Sums of squares for the gap of a qutrit chain with a matrix-product ground state

On an infinite chain with the states |0⟩, |1⟩, |2⟩, Ω has amplitudes ⋯A(s₁)A(s₂)⋯, where
A(0) = [[0,2], [0,0]]
A(1) = [[1,0], [1,1]]
A(2) = [[1,1], [1,0]]
In H = Σhᵢ, each h projects 2 adjacent sites on the kernel of their density matrix in Ω. Bound the bulk gap Δ.

All bounds are rounded outwards (lower ones down, upper ones up). The percentage width comes from the printed bounds, as does the percentage after “at least”, which is rounded down.

The entries of A(s₁)A(s₂) give the 2-site states that occur in Ω:
(1,1): 2|01⟩ + 2|02⟩ + |11⟩ + |12⟩ + 2|21⟩ + 2|22⟩
(1,2): 2|01⟩ + 2|10⟩ + |12⟩ + 2|20⟩ + |21⟩ + |22⟩
(2,1): 2|11⟩ + 2|12⟩ + |21⟩ + |22⟩
(2,2): 2|10⟩ + |11⟩ + |12⟩ + 2|20⟩ + |22⟩
They span 4 of 9 dimensions. Products of length 2 span all 2×2 matrices and 3 sites have exactly 4 zero-energy states. So on any longer stretch those differ only by their end indices, and Ω is the infinite chain's only one. The range of h, split into the parts P that it does not mix, is the orthogonal complement, spanned by these orthogonal vectors (squared norms in brackets):
P₁: φ₁ = |00⟩ (1)
P₂: φ₂ = |10⟩ − |20⟩ (2); φ₃ = |01⟩ − |02⟩ + 2|11⟩ − 2|12⟩ (10); φ₄ = 3|01⟩ + 3|02⟩ + 2|11⟩ + 2|12⟩ − 4|21⟩ − 4|22⟩ (58); φ₅ = 8|01⟩ − 8|02⟩ − 5|10⟩ − 4|11⟩ + 4|12⟩ − 5|20⟩ − 20|21⟩ + 20|22⟩ (1010)

The transfer map E(X) = ΣA(s)XA(s)ᵀ is [[2,1,1,5], [2,1,1,0], [2,1,1,0], [2,1,1,1]] on X₁₁,X₁₂,X₂₁,X₂₂. From (x + 1)x²(x − 6) = 0 its top eigenvalue is λ = 6, with left eigenvector L = [[2,1], [1,2]] and right R = [[10,5], [5,6]]. The next in modulus is −1, so the correlation length is 0.558.

Upper bound. Superpose, with phases zˣ = e^(ikx), the states in which site x has B in place of A, where B(0) = 2e₁₂, B(1) = 0, B(2) = e₁₂ in matrix units eᵢⱼ. A term of H feels only the copies with B under it, and each φ with N ≠ 0 contributes:
φ | N = ⟨φ|BA + zAB⟩ | tr(N†LNR)/‖φ‖²
φ₃ | (2−2z)e₁₂ − 2ze₂₂ | 96/5 − (72/5) cos k
φ₄ | 4e₁₁ + (2−2z)e₁₂ − 2ze₂₂ | 336/29 − (192/29) cos k
φ₅ | (−4+4z)e₁₂ + 4ze₂₂ | 384/505 − (288/505) cos k
The sum 31.547 − 21.591 cos k, over λ²tr(LR) = 1512, is the energy per site: 0.03514 at k = π. Less their component 25/84 along Ω, copies 0,1,2,3 sites apart overlap by 0.150, −185/2352, 25/1323, −25/7938, and the Fourier sum of all overlaps is the squared norm per site, 355/1008. So Δ ≤ 0.0998. The single mode Σₓe^(ikx)(Oₓ − ⟨O⟩)Ω with O = |0⟩⟨0| and k = π gives 0.317. Optimizing B on 1, 2, 3, 4, 5 sites (8, 24, 72, 216, 648 parameters, 2 s) gives Δ ≤ 0.0944, 0.092590, 0.0925622, 0.0925617, 0.0925617 at k = π.

Lower bounds. Let εₘ be the least nonzero level of m consecutive terms with open ends. Terms more than 1 apart commute, so their products are ≥ 0, and ‖h‖ ≤ 1. Squaring the block and adding its translates, as Knabe did, then gives Δ ≥ (mεₘ − 1)/(m − 1), which no length below makes positive. More flexibly, a semidefinite program makes Σᵢⱼhᵢhⱼ/(m − |i − j|) − γΣhᵢ/m + Y⊗1 − 1⊗Y ≥ 0 on the block, where Y acts on the excited states of m − 1 terms, within each class of strings that they connect. Over all translates Y cancels and only distant products are missing, so H² ≥ γH and Δ ≥ γ.
m | largest matrix | εₘ ≥ | unknowns in Y | γ | seconds
2 | 26 | 0.1097 | 11 | 0.0614 | 0.03
3 | 80 | 0.1067 | 254 | 0.09225 | 0.2
4 | 242 | 0.1024 | 2927 | 0.0925576 | 8

What mattered at m = 3. Each version of that inequality is limited by a worst block state (uncertified), whose products at distance 0, 1, … add up to about the best γ, in units of its energy. With Y = 0 it has <1, 50, 50% of its energy on successive terms, whereas Y forces equal shares.
version | % of its energy in the leading parts of h | products by distance | γ
Y = 0 | P₂: 100, the rest: <1 | 1.000, −1.335, 0.004 | none
no products beyond distance 1 | P₂: 100, the rest: <1 | 1.0000, −0.9325 | 0.0674
full | P₂: 99, P₁: 1 | 1.0000, −0.9213, 0.0135 | 0.09225
The best trial state puts 1, 99% of its energy in P₁, P₂.

So 0.0925576 ≤ Δ ≤ 0.0925617, a width of 0.0044% of the upper bound. The level ε₄ exceeds Δ by at least 10%. A ring of 9 sites has gap 0.0951 (uncertified), but these bounds are for the infinite chain.